Choosing moments to bound the energy of a seven-site cluster with 14 bonds in the Hubbard model

The seven sites have one orbital each, and the 14 bonds are 1–2–3–4–5–6, 1–3, 1–5, 1–7, 2–5, 2–7, 3–6, 3–7, 4–6 and 5–7. The Hamiltonian is H = −t Σ hᵢⱼ + U Σ nᵢ↑nᵢ↓, where hᵢⱼ = Σσ (c†ᵢσ cⱼσ + h.c.) hops along a bond. Here t = 1 and U = 8, so energies are in units of t.

E₀ is the lowest energy of this finite lattice model with seven electrons. Which of 11 families of constraints raise a lower bound on it most cheaply?

Bounds are rounded outwards (lower ones down, upper ones up), and in the table of candidates, shares between 1.5% and 2% are rounded down. Unless stated otherwise, gaps and percentages come from the printed numbers.

The one-electron levels are −4.117, −1.368, 0, 1 (three times) and 2.485, so seven free electrons leave an open shell, with one in the three orbitals at 1, at a total of −9.97. With the interaction, the best determinant found gives E₀ ≤ −2.3598, and a Lanczos vector of spin 1/2 over 1225 determinants gives E₀ ≤ −2.8404. Their difference, 0.4806, serves as the correlation energy.

A ground state chosen with total Sᶻ = ½ makes the matrix ⟨A†B⟩ positive semidefinite for A, B in any list of operators, and has ⟨A†(Σnᵢ − 7)⟩ = ⟨A†(Sᶻ − ½)⟩ = 0, so the least ⟨H⟩ under these conditions is a lower bound. The first list has 1, cᵢσ, nᵢ, nᵢ↑nᵢ↓, cᵢ↑cᵢ↓, the spins Sᵢ and their adjoints. Averaging over the 24 permutations of the sites that preserve H leaves 78 unknown moments, and the bound is −9.2712. No state has the optimal moments found. They make site 4 empty, single and double with probabilities p₀ = 0.000, p₁ = 1.000 and p₂ = 0.000, for which Cauchy–Schwarz limits √(⟨h₃₄⟩² + ⟨h₄₅⟩² + ⟨h₄₆⟩²) to √(8p₁)(√p₀ + √p₂) = 0.00, yet they have √(0.662² + 0.662² + 1.360²) = 1.65.

At site 4 the equations of motion are
  [c₄↑, H] = −c₃↑ − c₅↑ − c₆↑ + 8n₄↓c₄↑,
  [n₄↓c₄↑, H] = 8n₄↓c₄↑ − (n₄↓c₃↑ − S⁻₄c₃↓ + c†₃↓c₄↑c₄↓) − (n₄↓c₅↑ − S⁻₄c₅↓ + c†₅↓c₄↑c₄↓) − (n₄↓c₆↑ − S⁻₄c₆↓ + c†₆↓c₄↑c₄↓).
They suggest some of these 11 candidates, each taken together with adjoints, spin-rotated images and i ↔ j:
- Hubbard operators: nᵢ↓cᵢ↑ on the 7 sites
- bond hops: c†ᵢσ cⱼσ′ on the 14 bonds
- bond pairs: cᵢσ cⱼσ′ on the 14 bonds
- spin-dressed electrons: Sᶻᵢcⱼ↑ + S⁻ᵢcⱼ↓ on the 14 bonds
- charge-dressed electrons: nᵢcⱼ↑ on the 14 bonds
- pair-dressed holes: c†ⱼ↓cᵢ↑cᵢ↓ on the 14 bonds
- assisted hops: Σσ (nᵢ,−σ − ½)c†ᵢσ cⱼσ on the 14 bonds
- spin-dressed Hubbard operators: Sᶻᵢ(nⱼ↓ − ½)cⱼ↑ + S⁻ᵢ(nⱼ↑ − ½)cⱼ↓ on the 14 bonds
- distant spin dressings: Sᶻᵢcₖ↑ + S⁻ᵢcₖ↓ on the 7 pairs i, k two bonds apart
- distant pair dressings: c†ₖ↓cᵢ↑cᵢ↓ on the 7 pairs i, k two bonds apart
- three-site density matrices: ρ ⪰ 0 on the 26 connected triples

Each round tries every candidate left. The table gives the share of the remaining gap that it closes, and in brackets the moments that it adds. Of those that close at least 2% and a third of the round's largest share, the best per added moment is kept. A row ends when its family is kept. We stop after six rounds. Figures for sets whose bounds aren't printed use unrounded values.

candidate | round 1 | round 2 | round 3 | round 4 | round 5 | round 6
Hubbard operators | 73% (30)
bond hops | 73% (161) | 25% (149) | 5% (108) | 3% (92) | 8% (92) | 1% (45)
bond pairs | 56% (95) | 6% (83) | 0% (64) | 0% (64) | 0% (64) | 0.1% (25)
spin-dressed electrons | 0% (143) | 75% (150)
charge-dressed electrons | 59% (134) | 14% (134) | 14% (188) | 12% (204) | 8% (293) | 7% (184)
pair-dressed holes | 33% (117) | 6% (139) | 13% (189) | 12% (206) | 5% (281) | 16% (173)
assisted hops | 57% (165) | 29% (143) | 0.3% (129) | 1% (119) | 10% (104) | 1.7% (38)
spin-dressed Hubbard operators | 0% (161) | 25% (150) | 41% (191) | 44% (221)
distant spin dressings | 0% (50) | 13% (56) | 49% (98)
distant pair dressings | 5% (42) | 1% (52) | 6% (94) | 3% (100) | 3% (134) | 6% (99)
three-site density matrices | 68% (621) | 54% (591) | 35% (483) | 14% (455) | 44% (366)

round | added | moments | largest block | seconds for the kept set | E₀ ≥ | gap/correlation energy
1 | Hubbard operators | 108 | 11 | 0.07 | −4.5964 | 365%
2 | spin-dressed electrons | 258 | 18 | 0.2 | −3.2819 | 92%
3 | distant spin dressings | 356 | 23 | 0.3 | −3.0655 | 47%
4 | spin-dressed Hubbard operators | 577 | 33 | 0.8 | −2.9665 | 26%
5 | three-site density matrices | 943 | 33 | 2.3 | −2.9114 | 15%
6 | pair-dressed holes | 1116 | 43 | 2.1 | −2.9001 | 12%

The spin-dressed electrons work together with the Hubbard operators: they raise the bound by under 0.001 in round 1, but by 1.3145 in round 2. Once the Hubbard operators are in, the gain from bond hops falls from 4.700 to 0.431. Leaving one family out of the final set multiplies its gap by 14 (Hubbard operators), 5.7 (spin-dressed electrons), 1.81 (distant spin dressings), 2.7 (spin-dressed Hubbard operators), 2.0 (three-site density matrices) and 1.19 (pair-dressed holes).

Here are some uncertified moments of the optima found, beside the symmetry-averaged trial state's. Spin correlations are left out where the energy needn't fix them yet.

moment | round 1 | round 2 | round 6 | trial state
⟨n₁⟩ | 1.004 | 1.005 | 1.002 | 0.991
⟨n₃⟩ | 0.995 | 0.998 | 0.990 | 0.991
⟨n₄⟩ | 0.999 | 0.994 | 1.007 | 1.022
⟨n₁↑n₁↓⟩ | 0.044 | 0.048 | 0.040 | 0.034
⟨n₃↑n₃↓⟩ | 0.055 | 0.055 | 0.047 | 0.045
⟨n₄↑n₄↓⟩ | 0.045 | 0.044 | 0.041 | 0.045
⟨h₁₂⟩ | 0.517 | 0.362 | 0.339 | 0.407
⟨h₁₃⟩ | 0.464 | 0.406 | 0.347 | 0.280
⟨h₃₄⟩ | 0.555 | 0.469 | 0.456 | 0.539
⟨h₄₆⟩ | 0.704 | 0.610 | 0.346 | 0.044
⟨S₁·S₂⟩ | – | −0.144 | −0.136 | −0.223
⟨S₁·S₃⟩ | – | −0.169 | −0.172 | −0.106
⟨S₃·S₄⟩ | – | −0.238 | −0.270 | −0.386
⟨S₄·S₆⟩ | – | −0.246 | −0.100 | 0.217

With the multipliers checked in interval arithmetic, the families kept give −2.9001 ≤ E₀ ≤ −2.8404. For other values of U, here is the bracket with the first list and Hubbard operators, and the share of it that one more family closes.

U | −8 | −2 | 1 | 2 | 4 | 16
E₀ ≤ | −29.186 | −14.032 | −8.297 | −6.831 | −4.749 | −1.558
E₀ ≥ | −30.790 | −14.367 | −8.442 | −7.593 | −6.327 | −2.829
bond hops | 15% | 50% | 61% | 48% | 33% | 20%
bond pairs | 0% | 0% | 2% | 12% | 10% | 2%
spin-dressed electrons | 11% | 35% | 82% | 74% | 66% | 87%
charge-dressed electrons | 30% | 51% | 57% | 25% | 17% | 10%
pair-dressed holes | 20% | 27% | 20% | 18% | 11% | 4%
assisted hops | 6% | 0.2% | 4% | 20% | 25% | 34%
spin-dressed Hubbard operators | 6% | 6% | 11% | 17% | 18% | 57%
distant spin dressings | 8% | 11% | 27% | 21% | 16% | 9%
distant pair dressings | 15% | 20% | 14% | 10% | 3% | 0.3%
three-site density matrices | 49% | 74% | 57% | 68% | 56% | 58%